Building the Kantorovich potential of four electrons on 11 sites of a diamond lattice

A finite lattice model has four electrons, at most one per site. With coordinates in units of 1/√3, the sites are A (2,2,0), B (1,1,1), C (5,1,1), D (3,3,1), E (2,0,2), F (0,2,2), G (4,2,2), H (3,1,3), J (1,3,3), K (4,0,4), L (2,2,4). The Coulomb pair energy 100/r is rounded to w = 100, 61, 52, 43, 40, 35, 33 at squared distances r² = 1, 8/3, 11/3, 16/3, 19/3, 8, 9. The mean occupations are ρ = A 0.2, B 0.5, C 0.2, D 0.6, E 0.4, F 0.5, G 0.4, H 0.4, J 0.3, K 0.3, L 0.2. A plan is a mixture of configurations (lists of occupied sites) with these means, and V is the least mean repulsion of any plan. No quantum state with these occupations has less.

The pair energies are
    B  C   D   E   F   G   H   J   K   L
A 100 52 100  61  61  61  52  52  35  43
B     43  61 100 100  52  61  61  40  52
C         61  52  33 100  61  35  52  40
D             52  52 100  61  61  40  52
E                 61  61 100  52  61  61
F                     43  52 100  35  61
G                        100  52  61  61
H                             61 100 100
J                                 40 100
K                                     61

Given any potential u on the sites, call a configuration's repulsion minus its sum of u its net energy. If c is the lowest of the 330 net energies, averaging gives V ≥ c + Σ u_i ρ_i. Start from u = 0. The lowest configuration is ACJK, so V ≥ c = 52 + 52 + 35 + 35 + 52 + 40 = 266.

If every lowest configuration has at most k electrons in a set S, but ρ(S) > k, raising u on S by δ gains δ(ρ(S) − k), until a fuller configuration ties. Each step scans many sets for an S with a large gain. It lists the configurations that are lowest, then one that ties with them soonest and its present net energy. A site written twice counts double, and is raised by 2δ.
1. S = ABDEGH has ρ = 2.5 but gets 1 from ACJK. AFGK has 2 there, at 296, so δ = 30. Now u = (30, 30, 0, 30, 30, 0, 30, 30, 0, 0, 0), c = 236, V ≥ 311.
2. S = DFGHJL has ρ = 2.4 but gets at most 2 from ACJK, AFGK. CDFH has 3 there, at 320 − 30 − 30 = 260, so δ = 24. Now u = (30, 30, 0, 54, 30, 24, 54, 54, 24, 0, 24), c = 188, V ≥ 320.6.
3. S = BEGHL has ρ = 1.9 but gets 1 from AFGK, CDFH. AFGL has 2 there, at 330 − 30 − 24 − 54 − 24 = 198, so δ = 10. Now u = (30, 40, 0, 54, 40, 24, 64, 64, 24, 0, 34), c = 178, V ≥ 329.6.
4. S = BEF has ρ = 1.4 but gets 1 from AFGK, AFGL, BDKL, BGJK, CDFH. DEFK has 2 there, at 301 − 54 − 40 − 24 = 183, so δ = 5. Now u = (30, 45, 0, 54, 45, 29, 64, 64, 24, 0, 34), c = 173, V ≥ 331.6.
5. S = BEH has ρ = 1.3 but gets at most 1 from AFGK, AFGL, BDKL, BGJK, CDFH, DEFK. BDHJ has 2 there, at 366 − 45 − 54 − 64 − 24 = 179, so δ = 6. Now u = (30, 51, 0, 54, 51, 29, 64, 70, 24, 0, 34), c = 167, V ≥ 333.4.
6. S = ABF has ρ = 1.2 but gets 1 from BDHJ, BDKL, BGJK, CDFH, DEFK. AFGK has 2 there, at 296 − 30 − 29 − 64 = 173, so δ = 6. Now u = (36, 57, 0, 54, 51, 35, 64, 70, 24, 0, 34), c = 161, V ≥ 334.6.
7. S = BCE has ρ = 1.1 but gets at most 1 from AFGK, AFGL, BDHJ, BDKL, BGJK, CDFH, DEFK. BCDL has 2 there, at 309 − 57 − 54 − 34 = 164, so δ = 3. Now u = (36, 60, 3, 54, 54, 35, 64, 70, 24, 0, 34), c = 158, V ≥ 334.9.
8. S = EGHL has ρ = 1.4 but gets 1 from BCDL, BDHJ, BDKL, BGJK, CDFH, DEFK. AEFG has 2 there, at 348 − 36 − 54 − 35 − 64 = 159, so δ = 1. Now u = (36, 60, 3, 54, 55, 35, 65, 71, 24, 0, 35), c = 157, V ≥ 335.3.
9. S = BBCEEFGHHKL has ρ = 4.2 but gets 4 from AEFG, AEGL, BCDL, BDHJ, BDKL, BGJK, CDFH, DEFK. EFGL has 5 there, at 348 − 55 − 35 − 65 − 35 = 158, so δ = 1. Now u = (36, 62, 4, 54, 57, 36, 66, 73, 24, 1, 36), c = 153, V ≥ 335.5.

No set is short now, yet the lowest configurations still can't be mixed into ρ. Maximizing over all potentials at once, a linear program, gives u = (34, 70, 3, 55, 57, 42, 68, 73, 21, 0, 34), c = 147 and V ≥ 335.7. Its lowest configurations do yield a plan, which attains that bound:
probability | configuration | repulsion | sum of u
0.2 | AEFG | 61 + 61 + 61 + 61 + 61 + 43 = 348 | 201
0.2 | BDHJ | 61 + 61 + 61 + 61 + 61 + 61 = 366 | 219
0.1 | BCDH | 43 + 61 + 61 + 61 + 61 + 61 = 348 | 201
0.1 | BDKL | 61 + 40 + 52 + 40 + 52 + 61 = 306 | 159
0.1 | BGJK | 52 + 61 + 40 + 52 + 61 + 40 = 306 | 159
0.1 | CDFH | 61 + 33 + 61 + 52 + 61 + 52 = 320 | 173
0.1 | DEFK | 52 + 52 + 40 + 61 + 61 + 35 = 301 | 154
0.1 | EFGL | 61 + 61 + 61 + 43 + 61 + 61 = 348 | 201
Hence V = 0.2·348 + 0.2·366 + 0.1·348 + 0.1·306 + 0.1·306 + 0.1·320 + 0.1·301 + 0.1·348 = 335.7, which is 128.28 below the mean field, Σ_{i<j} w_ij ρ_i ρ_j = 463.98. Relative to that 128.28, the gap was 54% initially, 12% after step 2, 1.8% after step 5, 0.62% after step 7 and 0.16% after step 9.

Since c doesn't depend on ρ, the same u is a tangent bound for every other density:
charge moved | tangent bound | exact | an optimal plan
0.1 from E to J | 335.7 − 0.1·36 = 332.1 | 332.35 | 0.25 BDHJ + 0.15 AEFG + 0.15 BGJK + 0.15 CDFH + 0.1 DEFK + 0.05 AFGL + 0.05 BCDL + 0.05 BDKL + 0.05 EFGL
0.1 from L to E | 335.7 + 0.1·23 = 338 | 338 | 0.2 AEFG + 0.2 BCDH + 0.2 BDHJ + 0.2 DEFK + 0.1 BGJK + 0.1 EFGL
0.4 from B to J | 335.7 − 0.4·49 = 316.1 | 336.9 | 0.2 DEJK + 0.2 DFHJ + 0.1 AEGJ + 0.1 AFGL + 0.1 BGJK + 0.1 CDFH + 0.1 CDHJ + 0.1 EFGL
0.4 from E to F | 335.7 − 0.4·15 = 329.7 | 344.4 | 0.2 AFGL + 0.2 BDFK + 0.2 CDFH + 0.1 BDFH + 0.1 BFGJ + 0.1 BGJK + 0.1 DFHJ